A sum of squares for eight Majorana fermions with seven couplings

The γᵢ are Hermitian, with γᵢγⱼ + γⱼγᵢ = 2δᵢⱼ, and act on 16 states, of both fermion parities. A string is a Hermitian product such as iγ₁γ₂, and squares to 1. Enclose the lowest eigenvalue E₀ of
  (a) H = 3iγ₆γ₇ + 2γ₁γ₃γ₄γ₅ + 3γ₁γ₄γ₆γ₇ − γ₂γ₄γ₅γ₆ − 3γ₂γ₄γ₆γ₈ − 3γ₂γ₅γ₇γ₈ − 2γ₃γ₄γ₅γ₈
  (b) H = −iγ₆γ₇ + γ₁γ₃γ₄γ₅ − 2γ₁γ₄γ₆γ₇ − 3γ₂γ₄γ₅γ₆ − γ₂γ₄γ₆γ₈ − 2γ₂γ₅γ₇γ₈ − 3γ₃γ₄γ₅γ₈

Bounds are rounded outwards (lower ones down, upper ones up). Unless stated otherwise, percentages come from the rounded numbers as printed.

(a) Giving each term its own lowest eigenvalue, E₀ ≥ −17. The aim is to write the energy as a constant plus squares A†A, whose means cannot be negative. Take
  A₁ = iγ₆γ₇ − 7γ₂γ₄γ₅γ₆ + 5γ₁γ₈ − 2iγ₂γ₄γ₅γ₇ − 2γ₁γ₂γ₃γ₆ + 8γ₄γ₆γ₇γ₈
    A₁†A₁ = 147 + 4γ₂γ₄γ₅γ₆ − 16iγ₄γ₈ + 28iγ₆γ₇ + 28γ₁γ₃γ₄γ₅ − 112γ₂γ₅γ₇γ₈ + 20iγ₁γ₂γ₄γ₅γ₇γ₈ + 20γ₂γ₃γ₆γ₈ + 80γ₁γ₄γ₆γ₇ + 8iγ₁γ₃γ₄γ₅γ₆γ₇
  A₂ = 2γ₁γ₄γ₆γ₇ − 2γ₁γ₈ + iγ₁γ₄ + γ₂γ₃γ₄γ₇ + 4γ₃γ₅γ₆γ₇ − 5γ₄γ₆γ₇γ₈
    A₂†A₂ = 51 + 8γ₄γ₆γ₇γ₈ − 4iγ₆γ₇ + 4γ₁γ₂γ₃γ₆ + 16γ₁γ₃γ₄γ₅ + 4iγ₄γ₈ + 20γ₁γ₄γ₆γ₇ − 8iγ₁γ₃γ₄γ₅γ₆γ₇ + 8γ₂γ₄γ₅γ₆ − 10γ₂γ₃γ₆γ₈ − 40γ₃γ₄γ₅γ₈
  A₃ = 10γ₁γ₄γ₆γ₇ + γ₁γ₈ − 5iγ₁γ₄ − iγ₂γ₅γ₆γ₈ − 3γ₁γ₂γ₅γ₇ + γ₃γ₅γ₆γ₇ − 6γ₁γ₂γ₇γ₈
    A₃†A₃ = 173 − 20γ₄γ₆γ₇γ₈ + 100iγ₆γ₇ − 20iγ₁γ₂γ₄γ₅γ₇γ₈ − 60γ₂γ₄γ₅γ₆ + 20γ₁γ₃γ₄γ₅ − 120γ₂γ₄γ₆γ₈ + 10iγ₄γ₈ + 6γ₂γ₅γ₇γ₈ + 10iγ₁γ₃γ₄γ₅γ₆γ₇ − 6γ₁γ₂γ₃γ₆
Let W = A₁†A₁ + 2A₂†A₂ + A₃†A₃, and compare it with the energy term by term:
operator | coefficient in W | in 40H
iγ₆γ₇ | 28 + 2·(−4) + 100 = 120 | 120
γ₁γ₃γ₄γ₅ | 28 + 2·16 + 20 = 80 | 80
γ₁γ₄γ₆γ₇ | 80 + 2·20 = 120 | 120
γ₂γ₄γ₅γ₆ | 4 + 2·8 − 60 = −40 | −40
γ₂γ₄γ₆γ₈ | −120 | −120
γ₂γ₅γ₇γ₈ | −112 + 6 = −106 | −120
γ₃γ₄γ₅γ₈ | 2·(−40) = −80 | −80
iγ₄γ₈ | −16 + 2·4 + 10 = 2 | 0
iγ₁γ₂γ₄γ₅γ₇γ₈ | 20 − 20 = 0 | 0
γ₂γ₃γ₆γ₈ | 20 + 2·(−10) = 0 | 0
iγ₁γ₃γ₄γ₅γ₆γ₇ | 8 + 2·(−8) + 10 = 2 | 0
γ₄γ₆γ₇γ₈ | 2·8 − 20 = −4 | 0
γ₁γ₂γ₃γ₆ | 2·4 − 6 = 2 | 0
1 | 147 + 2·51 + 173 = 422 | 0
So 40H = W − 422 − 14γ₂γ₅γ₇γ₈ − 2iγ₄γ₈ − 2iγ₁γ₃γ₄γ₅γ₆γ₇ + 4γ₄γ₆γ₇γ₈ − 2γ₁γ₂γ₃γ₆. As ⟨W⟩ ≥ 0 and no string's mean exceeds 1 in size, E₀ ≥ (−422 − 14 − 2 − 2 − 4 − 2)/40 = −11.15.

For an upper bound, start from the uniform mixture with γ₃γ₄γ₅γ₈ = γ₂γ₄γ₆γ₈ = γ₂γ₅γ₇γ₈ = 1. With c = cos θ and s = sin θ, U = exp(iθG/2) has U†PU = cP + i·sPG if P anticommutes with G. Apply U in turn for
  G = iγ₁γ₃γ₅γ₆γ₇γ₈, c₁ = 15/17, s₁ = −8/17
  G = γ₂γ₄γ₇γ₈, c₂ = 15/17, s₂ = 8/17
  G = iγ₅γ₈, c₃ = 4/5, s₃ = 3/5
  G = iγ₁γ₈, c₄ = 24/25, s₄ = −7/25
Only products of the fixed strings have nonzero means in the starting state, so ⟨iγ₆γ₇⟩ = −s₂ = −8/17, ⟨γ₁γ₃γ₄γ₅⟩ = s₁s₃c₄ + c₁s₄ = −1101/2125, ⟨γ₁γ₄γ₆γ₇⟩ = s₁c₄ + c₁s₃s₄ = −3/5, ⟨γ₂γ₄γ₅γ₆⟩ = c₂s₃ = 9/17, ⟨γ₂γ₄γ₆γ₈⟩ = c₂c₃c₄ = 288/425, ⟨γ₂γ₅γ₇γ₈⟩ = c₁c₂c₄ − s₁c₂s₃s₄ = 288/425, ⟨γ₃γ₄γ₅γ₈⟩ = c₁c₄ − s₁s₃s₄ = 96/125. This gives ⟨H⟩ = 3·(−8/17) + 2·(−1101/2125) + 3·(−3/5) − 9/17 − 3·(288/425) − 3·(288/425) − 2·(96/125) ≤ −10.3792.

Hence −11.15 ≤ E₀ ≤ −10.3792, a gap of 7.4% of the trial energy's depth below the spectrum's mean (at 0). Numerically (uncertified) E₀ ≈ −10.6167, so the lower bound has 69% of the slack. Of the unrounded lower bound's slack in the ground state, in shares rounded to add up, the squares in turn hold 4%, 14%, 7%, and the leftover terms 75%.

(b) Term by term, E₀ ≥ −13. Take
  A₁ = 3γ₁γ₄γ₆γ₇ + 6γ₁γ₈ − 2γ₁γ₂γ₃γ₆ + 5γ₁γ₂γ₅γ₇ + 6γ₃γ₅γ₆γ₇ − γ₂γ₃γ₆γ₈ − 6γ₄γ₆γ₇γ₈ − 2γ₁γ₂γ₄γ₅γ₆γ₈ + 4γ₁γ₂γ₃γ₄γ₇γ₈
    A₁†A₁ = 167 + 48γ₂γ₃γ₄γ₇ + 6γ₂γ₄γ₅γ₆ + 40γ₁γ₃γ₄γ₅ − 60γ₂γ₅γ₇γ₈ − 80γ₁γ₄γ₆γ₇ − 36γ₃γ₅γ₆γ₇ − 120γ₃γ₄γ₅γ₈
  A₂ = 5 − 5γ₂γ₄γ₅γ₆ − 2γ₂γ₄γ₆γ₈ + 2iγ₂γ₄γ₅γ₇ + 2γ₃γ₅γ₆γ₇
    A₂†A₂ = 62 − 50γ₂γ₄γ₅γ₆ − 20γ₂γ₄γ₆γ₈ + 20γ₃γ₅γ₆γ₇ − 20iγ₆γ₇ − 20γ₂γ₃γ₄γ₇
Let W = A₁†A₁ + 2A₂†A₂:
operator | in W | in 40H
iγ₆γ₇ | 2·(−20) = −40 | −40
γ₁γ₃γ₄γ₅ | 40 | 40
γ₁γ₄γ₆γ₇ | −80 | −80
γ₂γ₄γ₅γ₆ | 6 + 2·(−50) = −94 | −120
γ₂γ₄γ₆γ₈ | 2·(−20) = −40 | −40
γ₂γ₅γ₇γ₈ | −60 | −80
γ₃γ₄γ₅γ₈ | −120 | −120
γ₂γ₃γ₄γ₇ | 48 + 2·(−20) = 8 | 0
γ₃γ₅γ₆γ₇ | −36 + 2·20 = 4 | 0
1 | 167 + 2·62 = 291 | 0
So 40H = W − 291 − 26γ₂γ₄γ₅γ₆ − 20γ₂γ₅γ₇γ₈ − 8γ₂γ₃γ₄γ₇ − 4γ₃γ₅γ₆γ₇. Thus E₀ ≥ (−291 − 26 − 20 − 8 − 4)/40 = −8.725.

For an upper bound, start from the uniform mixture with γ₂γ₄γ₅γ₆ = γ₃γ₄γ₅γ₈ = γ₂γ₅γ₇γ₈ = 1. Apply U in turn for
  G = iγ₅γ₈, c₁ = 24/25, s₁ = −7/25
  G = iγ₁γ₃γ₅γ₆γ₇γ₈, c₂ = 40/41, s₂ = 9/41
  G = γ₂γ₄γ₅γ₇, c₃ = 40/41, s₃ = −9/41
Then ⟨iγ₆γ₇⟩ = −c₁s₃ = 216/1025, ⟨γ₁γ₃γ₄γ₅⟩ = c₁s₂ = 216/1025, ⟨γ₁γ₄γ₆γ₇⟩ = s₂ = 9/41, ⟨γ₂γ₄γ₅γ₆⟩ = c₁c₃ = 192/205, ⟨γ₂γ₄γ₆γ₈⟩ = −s₁ = 7/25, ⟨γ₂γ₅γ₇γ₈⟩ = c₂c₃ = 1600/1681, ⟨γ₃γ₄γ₅γ₈⟩ = c₂ = 40/41. This gives ⟨H⟩ = −216/1025 + 216/1025 − 2·(9/41) − 3·(192/205) − 7/25 − 2·(1600/1681) − 3·(40/41) ≤ −8.3592.

Hence −8.725 ≤ E₀ ≤ −8.3592, a gap of 4.4% of the trial energy's depth below the spectrum's mean (at 0). Numerically E₀ ≈ −8.3773, so the lower bound has 95% of the slack. The squares hold 12%, 63%, and the leftover terms 25%.